Quantum Max Cut on a graph with 13 vertices and 19 edges

On 13 qubits, hᵢⱼ = (1 − SWAPᵢⱼ)/2 projects on a singlet. Bound the top eigenvalue λ of Σ hᵢⱼ over the 19 edges 1–2, 1–3, 2–3, 3–4, 3–13, 4–5, 4–9, 5–6, 6–7, 6–10, 6–12, 7–8, 8–9, 9–10, 9–13, 10–11, 11–12, 11–13, 12–13.

Bounds are rounded outwards (lower ones down, upper ones up). Percentages come from the printed bounds, and the share of λ that the matching achieves is rounded down.

Any state's score bounds λ from below. A maximum cut, {1,2,4,6,8,11,13} | {3,5,7,9,10,12}, misses 1–2, 9–10, 11–13, and scores 16/2 as a product state. Singlets on the matching 1–3, 4–9, 5–6, 7–8, 10–11, 12–13 leave 1/4 on the other edges, and score 6 + 13/4 = 9.25.

From above, a star of d edges has Σh ≤ (d+1)/2, so the positive parts of 2⟨h⟩ − 1 form a fractional matching. Its dual, yᵢ + yⱼ ≥ 1 with y = 1/2 on every vertex, gives λ ≤ (19 + 6.5)/2 = 12.75.

Squares of Hermitian operators are nonnegative, and expand by h² = h and {hᵢⱼ, hᵢₖ} = (hᵢⱼ + hᵢₖ − hⱼₖ)/2.
  (3 − 2(h₃,₄ + h₃,₁₃))² = 9 − 6(h₃,₄ + h₃,₁₃) − 2h₄,₁₃, weight 10
  (8 − 4h₃,₄ − 5h₄,₅ − 3h₄,₉)² = 64 − 32h₃,₄ − 37.5h₄,₅ − 25.5h₄,₉ − 10h₃,₅ − 6h₃,₉ − 7.5h₅,₉, weight 7
  (9 − 4(h₅,₆ + h₆,₇ + h₆,₁₂) − 2h₆,₁₀)² = 81 − 36(h₅,₆ + h₆,₇ + h₆,₁₂) − 20h₆,₁₀ − 8(h₅,₇ + h₅,₁₂ + h₇,₁₂) − 4(h₅,₁₀ + h₇,₁₀ + h₁₀,₁₂), weight 8
  (4 − 3h₇,₈ − 2h₈,₉)² = 16 − 12h₇,₈ − 9h₈,₉ − 3h₇,₉, weight 21
  (8 − 3(h₄,₉ + h₈,₉ + h₉,₁₃) − 4h₉,₁₀)² = 64 − 24(h₄,₉ + h₈,₉ + h₉,₁₃) − 30h₉,₁₀ − 4.5(h₄,₈ + h₄,₁₃ + h₈,₁₃) − 6(h₄,₁₀ + h₈,₁₀ + h₁₀,₁₃), weight 4
  (5 − 2h₆,₁₀ − 3(h₉,₁₀ + h₁₀,₁₁))² = 25 − 10h₆,₁₀ − 13.5(h₉,₁₀ + h₁₀,₁₁) − 3(h₆,₉ + h₆,₁₁) − 4.5h₉,₁₁, weight 12
  (3 − 2(h₁₀,₁₁ + h₁₁,₁₂) − h₁₁,₁₃)² = 9 − 5(h₁₀,₁₁ + h₁₁,₁₂) − 3h₁₁,₁₃ − 2h₁₀,₁₂ − (h₁₀,₁₃ + h₁₂,₁₃), weight 25
  (8 − 5h₃,₁₃ − 4h₉,₁₃ − h₁₁,₁₃ − 2h₁₂,₁₃)² = 64 − 37.5h₃,₁₃ − 32h₉,₁₃ − 9.5h₁₁,₁₃ − 18h₁₂,₁₃ − 10h₃,₉ − 2.5h₃,₁₁ − 5h₃,₁₂ − 2h₉,₁₁ − 4h₉,₁₂ − h₁₁,₁₂, weight 6
  (3 − 2(h₁,₂ + h₁,₃ + h₂,₃))² = 9 − 6(h₁,₂ + h₁,₃ + h₂,₃), weight 48
  (3 − 2(h₁₁,₁₂ + h₁₁,₁₃ + h₁₂,₁₃))² = 9 − 6(h₁₁,₁₂ + h₁₁,₁₃ + h₁₂,₁₃), weight 26
The weighted sum is ≥ 0, with constant 10×9 + 7×64 + 8×81 + 21×16 + 4×64 + 12×25 + 25×9 + 6×64 + 48×9 + 26×9 = 3353. Dropping non-edges, each coefficient of −h should reach 288:
  1–2: 48×6 = 288
  1–3, 2–3: 48×6 = 288
  3–4: 10×6 + 7×32 = 284, short by 4
  3–13: 10×6 + 6×37.5 = 285, short by 3
  4–5: 7×37.5 = 262.5, short by 25.5
  4–9: 7×25.5 + 4×24 = 274.5, short by 13.5
  5–6: 8×36 = 288
  6–7: 8×36 = 288
  6–10: 8×20 + 12×10 = 280, short by 8
  6–12: 8×36 = 288
  7–8: 21×12 = 252, short by 36
  8–9: 21×9 + 4×24 = 285, short by 3
  9–10: 4×30 + 12×13.5 = 282, short by 6
  9–13: 4×24 + 6×32 = 288
  10–11: 12×13.5 + 25×5 = 287, short by 1
  11–12: 25×5 + 6×1 + 26×6 = 287, short by 1
  11–13: 25×3 + 6×9.5 + 26×6 = 288
  12–13: 25×1 + 6×18 + 26×6 = 289
Since h ≤ 1, λ ≤ (3353 + 101)/288 < 11.9931.

Diagonalization certifies 11.0267 ≤ λ ≤ 11.0268. Measured from the lower end, the stars are 16% off and these squares 8.8%. At level k of a hierarchy, a semidefinite program finds the best sum of squares of degree-k polynomials in Paulis or swaps:
  Pauli level 1 (67 moments): λ ≤ 15.7251, 43% off
  swap level 1 (1662 moments, 2 s): λ ≤ 11.2555, 2.1% off
  Pauli level 2 (1662 moments, 3 s): λ ≤ 11.1091, 0.75% off

Uncertified ⟨h⟩ at swap level 1 (in brackets, the top eigenstate), for one edge of each symmetry class: 0.99 (1.00) on 1–2, 0.25 (0.25) on 1–3, 0.68 (0.69) on 3–4, 0.73 (0.69) on 3–13, 0.68 (0.63) on 4–5, 0.58 (0.60) on 4–9, 0.62 (0.59) on 5–6, 0.54 (0.52) on 6–7, 0.49 (0.48) on 6–10, 0.66 (0.70) on 6–12, 0.82 (0.83) on 7–8, 0.58 (0.55) on 8–9, 0.55 (0.41) on 9–10, 0.61 (0.66) on 9–13, 0.80 (0.85) on 10–11, 0.56 (0.49) on 11–12, 0.42 (0.40) on 11–13, 0.43 (0.43) on 12–13. The relaxation puts 24.100 on the 78 pairs within {1…13}, where a total spin ≥ 1/2 allows (13 − 1)(13 + 3)/8 = 24. That constraint alone gives 11.2506, closing 2% of the gap.

By the printed squares alone, the matching achieves 9.25/11.9931 ≥ 77.1% of λ.